Two-electron density-matrix bounds for purine (C₅H₄N₄), (10e, 10o)

The model geometry is planar Cs, with these bond lengths in Å: C1–N1 1.33; C1–N4 1.32; C2–N1 1.32; C2–C3 1.39; C3–N2 1.37; C3–C5 1.42; C4–N2 1.29; C4–N3 1.37; C5–N3 1.36; C5–N4 1.32; C1–H1 1.08; C2–H2 1.08; C4–H3 1.07; N3–H4 1.01. Angles: N3–C5–C3 106°, N4–C5–C3 125°, C2–C3–C5 116°, N2–C3–C5 109°, C1–N4–C5 113°, H4–N3–C5 126°, H2–C2–C3 123°, H3–C4–N3 122°, H1–C1–N4 116°. H is the Coulomb Hamiltonian of 10 electrons in the 10 natural orbitals of a ¹A′ CASSCF/6-31G solution, with 26 inner orbitals (23 a′, 3 a″) kept full. This finite model is defined by its integrals in double precision, and its lower bounds say nothing about the continuum.

Orbitals (Cs labels; main atomic weights):
1 (a′): σ(C5–N3); N3 2p 47%, C5 2p 27%
2 (a′): σ(C5–N4, C1–N4); N4 2p 50%, C5 2p 18%, C1 2p 12%
3 (a′): σ(C5–N4, C1–N4); N4 2p 53%, C1 2p 18%
4 (a″): π(C1–N1, C3–C5); C5 2p 37%, C3 2p 22%, N1 2p 16%
5 (a″): π(C5–N4, C1–N4); N4 2p 56%, C1 2p 29%
6 (a″): π*(C5–N4, C1–N4); N4 2p 41%, C1 2p 37%
7 (a″): π*(C–N, C–C); C5 2p 37%, C3 2p 19%, N1 2p 15%
8 (a′): σ*(C5–N4, C1–N4); C5 2s 23%, N4 2s 23%, N4 2p 15%
9 (a′): σ*(C1–N4); N4 2p 40%, C1 2p 21%, C1 2s 18%
10 (a′): σ*(C5–N3); C5 2p 49%, N3 2p 24%

The determinant Φ with occupations |2222200000⟩ lies at −409.2572 hartree. E is H's lowest singlet eigenvalue, in millihartree (mEh) from there, and −E will be called the correlation energy. How closely does each positivity condition bound E, and what does it forbid?

Energy bounds are rounded outwards (lower ones down, upper ones up). The gaps and percentages that follow come from the printed numbers, and are rounded down where marked ≥.

⟨H⟩ is linear in the one- and two-electron density matrices (the moments), so its minimum under conditions that every state obeys is a lower bound, here certified in interval arithmetic. The minimizing moments are called the optimum. With annihilators a, occupations n = a†a and their total N, ⟨B†B⟩ ≥ 0 for any linear combination B of monomials aa (D), a†a† (Q) or a†a (G). For aaa (T1) or a†aa (T2), the three-electron terms cancel in ⟨B†B + BB†⟩ ≥ 0. The moments are spin-invariant, and obey the sum rules ⟨X(N − 10)⟩ = ⟨XS_z⟩ = 0 for X = 1 or a†a. So the 10 electrons form 15 singlet and 30 triplet pairs, as do the 10 holes. The 1,358 distinct moments fill blocks of these sizes.
operators | A′ | A″
D, Q, spin 0 | 31 | 24
D, Q, spin 1 | 21 | 24
G, spin 0 | 52 | 48
G, spin 1 | 52 | 48
T1, spin 1/2 | 166 | 164
T1, spin 3/2 | 56 | 64
T2, spin 1/2 | 504 | 496
T2, spin 3/2 | 222 | 228

H couples Φ by V = 132 mEh to a function with occupations |2222020000⟩ that lies Δ = 860 above it, so those two alone reach about Δ/2 − √(V² + Δ²/4) = −20. Full CI (9,772 ¹A′ functions) gives a state Ψ with the leading weights |2222200000⟩ 0.924, |2222020000⟩ 0.014, |2220202000⟩ 0.011, |2221111000⟩ 0.0093, |2212110010⟩ 0.0066, |2122110100⟩ 0.0042 and occupations 1.984, 1.981, 1.976, 1.959, 1.942, 0.057, 0.041, 0.023, 0.021, 0.015. Ψ proves E ≤ −128.898 and is numerically exact, so a lower bound's gap to that is its own slack. Among cheaper upper bounds, CISD (183 functions) gives −121.0, CISDT (1,035 functions) gives −121.9 and CISDTQ (3,333 functions) gives −128.705.

In the ladder, Pauli caps each spin orbital at one electron. An eigenvalue is the least value of a condition's mean square over B with coefficients of norm 1, and the last column has those below −10⁻⁵ of the next two conditions, at each optimum.
conditions | E ≥ | gap | gap over −E | seconds | eigenvalues
D | −8643 | 8514.102 | 6605% | 2.1 | Q −4.0, G −20
D+Pauli | −5128 | 4999.102 | 3878% | 1.8 | Q −1.0, G −7.3
DQ | −2087 | 1958.102 | 1519% | 2.0 | G −4.0, T1 −0.50
DG | −154.0 | 25.102 | 19% | 2.5 | Q −0.036, T1 −0.035
DQG | −150.1 | 21.202 | 16% | 2.8 | T1 −0.0080, T2 −0.014
DQG+T1 | −136.27 | 7.372 | 5.7% | 7.4 | T2 −0.0041
DQG+T2 | −129.664 | 0.766 | 0.59% | 68 | –
DQG+T1+T2 | −129.664 | 0.766 | 0.59% | 88 | –

D alone lets orbital 1 [σ(C5–N3)] hold 4.94 electrons, and Pauli closes 41% of the D gap.

The D+Pauli optimum violates Q, for example on orbital 1 [σ(C5–N3)]. For B = a†₁↑a†₁↓, B†B = (1−n₁↑)(1−n₁↓) = 1 − n₁↑ − n₁↓ + n₁↑n₁↓ has the mean 0.006 in Ψ, but −0.999 in that optimum. In all, Q closes 61% of the D+Pauli gap. Imposing this inequality alone gives E ≥ −4697, or 14% of the gain from Q.

The DQ optimum violates G, for example on orbitals 3 [σ(C5–N4, C1–N4)] and 4 [π(C1–N1, C3–C5)]. For B = a†₃↑a₄↓, B†B = (1−n₃↑)n₄↓ = n₄↓ − n₃↑n₄↓ has the mean 0.011 in Ψ, but −0.501 in that optimum. In all, G closes 99% of the DQ gap. Imposing this inequality alone gains next to nothing. All of G on these 2 orbitals gives E ≥ −2085, or 0.1% of the gain from G.

The DG optimum violates Q, for example on orbitals 3 [σ(C5–N4, C1–N4)], 4 [π(C1–N1, C3–C5)] and 7 [π*(C–N, C–C)]. Take B₁ = a†₇↑a†₇↓, B₂ = a†₄↑a†₄↓ and B₃ = a†₃↑a†₃↓.
rounded mean of | Ψ | DG
B₁†B₁ = (1−n₇↑)(1−n₇↓) = 1 − n₇↑ − n₇↓ + n₇↑n₇↓ | 0.971 | 0.967
B₂†B₂ = (1−n₄↑)(1−n₄↓) = 1 − n₄↑ − n₄↓ + n₄↑n₄↓ | 0.013 | 0.016
B₃†B₃ = (1−n₃↑)(1−n₃↓) = 1 − n₃↑ − n₃↓ + n₃↑n₃↓ | 0.004 | 0.004
B₁†B₂ = a₇↓a₇↑a†₄↑a†₄↓ = a†₄↑a†₄↓a₇↓a₇↑ | −0.107 | −0.133
B₁†B₃ = a₇↓a₇↑a†₃↑a†₃↓ = a†₃↑a†₃↓a₇↓a₇↑ | −0.007 | −0.039
B₂†B₃ = a₄↓a₄↑a†₃↑a†₃↓ = a†₃↑a†₃↓a₄↓a₄↑ | 0.001 | −0.003
For B = B₁ + 5B₂ + 4B₃, the last column gives ⟨B†B⟩ = 0.967 + 25×0.016 + 16×0.004 − 10×0.133 − 8×0.039 − 40×0.003 = −0.331, against 0.274 in Ψ. In all, Q closes 16% of the DG gap. Imposing this 3×3 block alone gains next to nothing. All of Q on these 3 orbitals gains next to nothing.

The DQG optimum violates T1, for example on orbitals 4 [π(C1–N1, C3–C5)], 5 [π(C5–N4, C1–N4)] and 7 [π*(C–N, C–C)]. For B = a₇↑a₅↑a₄↓ (braces are anticommutators), {B†, B} = n₄↓n₅↑n₇↑ + (1−n₄↓)(1−n₅↑)(1−n₇↑) = 1 − n₄↓ − n₅↑ − n₇↑ + n₄↓n₅↑ + n₄↓n₇↑ + n₅↑n₇↑ has the mean 0.0021 in Ψ, but −0.0017 in that optimum. In all, T1 closes 65% of the DQG gap. Imposing this inequality alone gains next to nothing. All of T1 on these 3 orbitals gains next to nothing.

The DQG optimum violates T2, for example on orbitals 4 [π(C1–N1, C3–C5)], 5 [π(C5–N4, C1–N4)], 6 [π*(C5–N4, C1–N4)] and 7 [π*(C–N, C–C)]. Take B₁ = a†₇↓a₇↑a₆↓ and B₂ = a†₅↓a₇↑a₄↓.
rounded mean of | Ψ | DQG
{B₁†, B₁} = n₆↓n₇↑(1−n₇↓) + (1−n₆↓)(1−n₇↑)n₇↓ = n₇↓ + n₆↓n₇↑ − n₆↓n₇↓ − n₇↑n₇↓ | 0.0093 | 0.0058
{B₂†, B₂} = n₄↓(1−n₅↓)n₇↑ + (1−n₄↓)n₅↓(1−n₇↑) | 0.0045 | −0.0004
{B₁†, B₂} = [n₇↑ + (1−n₇↑)]a†₅↓a†₆↓a₇↓a₄↓ = a†₅↓a†₆↓a₇↓a₄↓ | 0.0038 | 0.0041
The last column's −0.0004 for B₂ is already impossible, and the cross term makes it worse. For B = B₁ − 2B₂, ⟨B†B + BB†⟩ = 0.0058 − 4×0.0004 − 4×0.0041 = −0.0122, against 0.0121 in Ψ. In all, T2 closes 96% of the DQG gap. Imposing this 2×2 block alone gains next to nothing. All of T2 on these 4 orbitals gives E ≥ −148.86, or 6.1% of the gain from T2.

The DQG+T1 optimum violates T2, for example on orbitals 1 [σ(C5–N3)], 4 [π(C1–N1, C3–C5)], 5 [π(C5–N4, C1–N4)], 6 [π*(C5–N4, C1–N4)] and 7 [π*(C–N, C–C)]. Take B₁ = a†₄↓a₇↑a₅↑, B₂ = a†₄↓a₆↑a₅↑, B₃ = a†₁↓a₆↑a₁↑ and B₄ = a†₄↓a₆↑a₄↑, with {B₁†, B₃} = 0.
rounded mean of | Ψ | DQG+T1
{B₁†, B₁} = (1−n₄↓)n₅↑n₇↑ + n₄↓(1−n₅↑)(1−n₇↑) = n₄↓ − n₄↓n₅↑ − n₄↓n₇↑ + n₅↑n₇↑ | 0.03334 | 0.03032
{B₂†, B₂} = (1−n₄↓)n₅↑n₆↑ + n₄↓(1−n₅↑)(1−n₆↑) | 0.00339 | 0.00252
{B₃†, B₃} = n₁↑(1−n₁↓)n₆↑ + (1−n₁↑)n₁↓(1−n₆↑) | 0.00190 | 0.00206
{B₄†, B₄} = n₄↑(1−n₄↓)n₆↑ + (1−n₄↑)n₄↓(1−n₆↑) | 0.00238 | 0.00095
{B₁†, B₂} = [(1−n₄↓)n₅↑ − n₄↓(1−n₅↑)]a†₇↑a₆↑ = −(n₄↓ − n₅↑)a†₇↑a₆↑ | −0.00018 | −0.00009
{B₁†, B₄} = [(1−n₄↓) + n₄↓]a†₅↑a†₇↑a₆↑a₄↑ = a†₅↑a†₇↑a₆↑a₄↑ | 0.00329 | 0.00215
{B₂†, B₃} = [n₆↑ + (1−n₆↑)]a†₁↓a†₅↑a₄↓a₁↑ = a†₁↓a†₅↑a₄↓a₁↑ | −0.00022 | −0.00035
{B₂†, B₄} = [(1−n₄↓)n₆↑ − n₄↓(1−n₆↑)]a†₅↑a₄↑ = −(n₄↓ − n₆↑)a†₅↑a₄↑ | 0.00112 | 0.00074
{B₃†, B₄} = [n₆↑ + (1−n₆↑)]a†₁↑a†₄↓a₄↑a₁↓ = a†₁↑a†₄↓a₄↑a₁↓ | −0.00081 | −0.00129
For B = B₁ + 2B₂ − 5B₃ − 9B₄, the last column gives ⟨B†B + BB†⟩ = 0.03032 + 4×0.00252 + 25×0.00206 + 81×0.00095 − 4×0.00009 − 18×0.00215 + 20×0.00035 − 36×0.00074 − 90×0.00129 = −0.00595, against 0.11842 in Ψ. In all, T2 closes 90% of the DQG+T1 gap. Imposing this 4×4 block alone gains next to nothing. All of T2 on these 5 orbitals gains next to nothing.

The optima's moments, here and above, are uncertified. In this selection, n with no arrow counts both spins, and S is an orbital's spin.
rounded mean of | Ψ | DQG+T1+T2 | DQG+T1 | DQG | DQ
n₁ | 1.984 | 1.984 | 1.982 | 1.980 | 1.000
n₂ | 1.981 | 1.981 | 1.979 | 1.976 | 1.000
n₃ | 1.976 | 1.976 | 1.972 | 1.973 | 1.000
n₄ | 1.959 | 1.958 | 1.956 | 1.947 | 1.000
n₅ | 1.942 | 1.942 | 1.941 | 1.935 | 1.000
n₆ | 0.057 | 0.058 | 0.061 | 0.065 | 1.000
n₇ | 0.041 | 0.042 | 0.046 | 0.053 | 1.000
n₈ | 0.023 | 0.023 | 0.025 | 0.026 | 1.000
n₉ | 0.021 | 0.021 | 0.022 | 0.025 | 1.000
n₁₀ | 0.015 | 0.015 | 0.017 | 0.019 | 1.000
a†₆↑a†₆↓a₅↓a₅↑ | −0.121 | −0.121 | −0.124 | −0.131 | 0.003
a†₇↑a†₇↓a₄↓a₄↑ | −0.107 | −0.108 | −0.113 | −0.129 | 0.004
a†₁₀↑a†₁₀↓a₁↓a₁↑ | −0.060 | −0.060 | −0.060 | −0.066 | −0.001
S₅·S₇ | −0.008 | −0.009 | −0.010 | −0.013 | 0.129
S₄·S₆ | −0.008 | −0.008 | −0.010 | −0.013 | 0.247

So −129.664 ≤ E ≤ −128.898. CISD provably holds at least 121.0/150.1 ≥ 80.6% of the correlation energy by DQG, and 121.0/129.664 ≥ 93.3% by DQG+T1+T2.